Classical Heisenberg spins on the square bilayer, with J₁, J₁′, J₂′, J₃ and J₄

The infinite square bilayer consists of the integer points (x, y, z) with z = 0 or 1, with metric R² = x² + y² + z². Each site has a classical unit vector S in three dimensions, and H = Σ J Sᵢ·Sⱼ, counting each pair once, with couplings labelled by symmetry class.

class | R² | example | pairs per site
1 | 1 | (0,0,0) to (1,0,0), Δz = 0 | 2
1′ | 1 | (0,0,0) to (0,0,1), Δz = ±1 | 1/2
2′ | 2 | (0,0,0) to (1,1,0), Δz = 0 | 2
3 | 3 | (0,0,0) to (1,1,1) | 2
4 | 4 | (0,0,0) to (2,0,0) | 2

Bound the ground-state energy per site, E₀, for (J₁, J₁′, J₂′, J₃, J₄) = (10, 8, 8, −1, −4), (10, 7, −1, 3, 1), (−6, 2, 3, 1, 1) and (4, 3, 1, −1, 1).

Lower bounds given as decimals are rounded down. Gaps come from the printed bounds.

The Luttinger–Tisza method relaxes |S| = 1 on every site to ⟨|S|²⟩ = 1 on average. The energy is then a quadratic form in Fourier modes, so E₀ ≥ min λ(k), where λ is the lowest eigenvalue of Λ = ½ Σ J e^(ik·r), summed over the separations r from one sublattice to another. Here k·r = ux + vy, and the sublattices are those of (0,0,0) and (0,0,1). The nonzero upper entries are
Λ₁₁ = Λ₂₂ = J₁(cos u + cos v) + 2J₂′ cos u cos v + J₄(cos 2u + cos 2v)
Λ₁₂ = (1/2)J₁′ + 2J₃ cos u cos v

Symmetric points of the zone, with some exact eigenvalues, are:
k₁ = (0°, 0°): (4J₁ − J₁′ + 4J₂′ − 4J₃ + 4J₄)/2, (4J₁ + J₁′ + 4J₂′ + 4J₃ + 4J₄)/2
k₂ = (180°, 0°): (J₁′ − 4J₂′ − 4J₃ + 4J₄)/2, (4J₃ + 4J₄ − J₁′ − 4J₂′)/2
k₃ = (180°, 180°): (4J₂′ + 4J₄ − 4J₁ − J₁′ − 4J₃)/2, (J₁′ + 4J₂′ + 4J₃ + 4J₄ − 4J₁)/2

For (10, 8, 8, −1, −4), in terms of each class's mean C = ⟨Sᵢ·Sⱼ⟩, the energy per site is E = 20C₁ + 4C₁′ + 16C₂′ − 2C₃ − 8C₄ ≥ −50. A squared sum of the spins a, b, c, … of a cluster is never negative, and averaging it over the cluster's symmetry images constrains these means. Brackets give the classes of its pairs. Elaborate squares can do better than simple ones, but are listed only where they match the best bound from λ.
On the square a (0,0,0), b (1,0,0), c (0,1,0), d (1,1,0) [ab, ac, bd, cd in class 1; ad, bc in 2′], ⟨|a + b + c + d|²⟩ = 4 + 8C₁ + 4C₂′, so L₁ = 1 + 2C₁ + C₂′ ≥ 0. So E + 30 = 10L₁ + 4(1 + C₁′) + 6(1 + C₂′) + 2(1 − C₃) + 8(1 − C₄) ≥ 0.
In floating point, λ = 26, −30, −14 at the symmetric points. The least found is −30, at k₂.
Collinear spins at azimuth k·r + φ on the site at r (one φ for each sublattice), with k = (180°, 0°), φ = (0°, 180°), all at polar angle 90° (as whenever none is given), have C = (0, −1, −1, 1, 1) and E = −30. So E₀ = −30. Relative to the size of the upper bound, the gaps were 67% (bonds) and 0 (squares). The lower bound used only ⟨|S|²⟩ = 1, so it holds for every mode. The uniform mode has eigenvalue 30, so at magnetization M, E ≥ −30 + 60M², and a field h ≥ 120, which adds −hM, saturates the spins.

For (10, 7, −1, 3, 1), E = 20C₁ + (7/2)C₁′ − 2C₂′ + 6C₃ + 2C₄ ≥ −67/2.
On the right triangle a (0,0,0), b (2,0,0), c (1,1,0) [ac, bc in 2′; ab in 4], ⟨|2c − a − b|²⟩ = 6 − 8C₂′ + 2C₄, so L₂ = 3 − 4C₂′ + C₄ ≥ 0. So E + 59/2 = 6L₁ + 2L₂ + 8(1 + C₁) + (7/2)(1 + C₁′) + 6(1 + C₃) ≥ 0.
Here λ = 21/2, 3/2, −59/2 at the symmetric points. The least found is −59/2, at k₃.
Collinear spins with k = (180°, 180°), φ = (0°, 180°) have C = (−1, −1, 1, −1, 1) and E = −59/2. So E₀ = −59/2. The gaps were 14% (bonds) and 0 (squares).

For (−6, 2, 3, 1, 1), E = −12C₁ + C₁′ + 6C₂′ + 2C₃ + 2C₄ ≥ −23.
On the sites of L₁, ⟨|b + c − a − d|²⟩ = 4 − 8C₁ + 4C₂′, so L₃ = 1 − 2C₁ + C₂′ ≥ 0.
On the tetrahedron a (−1,0,0), b (1,0,0), c (0,−1,1), d (0,1,1) [ac, ad, bc, bd in 3; ab, cd in 4], ⟨|a + b + c + d|²⟩ = 4 + 8C₃ + 4C₄, so L₄ = 1 + 2C₃ + C₄ ≥ 0.
On the centred square a (0,−1,0), b (−1,0,0), c (0,0,0), d (1,0,0), e (0,1,0) [ac, bc, cd, ce in 1; ab, ad, be, de in 2′; ae, bd in 4], ⟨|a + b − 2c + d + e|²⟩ = 8 − 16C₁ + 8C₂′ + 4C₄, so L₅ = 2 − 4C₁ + 2C₂′ + C₄ ≥ 0. So E + 8 = 4L₃ + L₄ + L₅ + (1 + C₁′) ≥ 0.
Here λ = −7, −5, 17 at the symmetric points. The least found is −15/2, at k = (60°, 0°). A grid of N steps along each reciprocal period misses at most B(2π/N)²/8, where B sums bounds on Λ's second derivatives in those phases. With B = 36, the grids N = 8, 64, 8192 (refined only where needed, in interval arithmetic) have the least λ = −7.4853, −7.4997, −15/2, and so prove E₀ ≥ −10.3, −7.544, −7.5001, in 1 s.
Coplanar spins with k = (60°, 0°), φ = (0°, 180°) have C = (3/4, −1, 1/2, −1/2, 1/4) and E = −15/2. So −7.5001 ≤ E₀ ≤ −15/2. The gaps were 207% (bonds), 6.7% (squares) and 0.0013% (Luttinger–Tisza, all from the grid and rounding).

For (4, 3, 1, −1, 1), E = 8C₁ + (3/2)C₁′ + 2C₂′ − 2C₃ + 2C₄ ≥ −31/2.
On a (−1,0,0), b (0,0,0), c (1,0,0), d (0,−1,1), e (0,0,1), f (0,1,1) [ab, bc, de, ef in 1; be in 1′; ae, bd, bf, ce in a further class 2, with R² = 2; ad, af, cd, cf in 3; ac, df in 4], ⟨|a + b + c − d − e − f|²⟩ = 6 + 8C₁ − 2C₁′ − 8C₃ + 4C₄ − 8C₂, so 3 + 4C₁ − C₁′ − 4C₃ + 2C₄ − 4C₂ ≥ 0. On a (0,−1,0), b (−1,0,0), c (0,0,0), d (1,0,0), e (0,1,0), f (0,0,1) [ac, bc, cd, ce in 1; cf in 1′; af, bf, df, ef in 2; ab, ad, be, de in 2′; ae, bd in 4], ⟨|a + b + 3c + d + e + f|²⟩ = 14 + 24C₁ + 6C₁′ + 8C₂′ + 4C₄ + 8C₂, so 7 + 12C₁ + 3C₁′ + 4C₂′ + 2C₄ + 4C₂ ≥ 0. Adding these two cancels C₂ and leaves 10 + 16C₁ + 2C₁′ + 4C₂′ − 4C₃ + 4C₄ ≥ 0, or L₆ = 5 + 8C₁ + C₁′ + 2C₂′ − 2C₃ + 2C₄ ≥ 0. So E + 11/2 = L₆ + (1/2)(1 + C₁′) ≥ 0.
Here λ = 23/2, −7/2, −9/2 at the symmetric points. The least found is −11/2, at k = (120°, 120°).
Coplanar spins with k = (180°, 90°), φ = (0°, 180°) have C = (−1/2, −1, 0, 0, 0) and E = −11/2. So E₀ = −11/2. The gaps were 182% (bonds) and 0 (squares).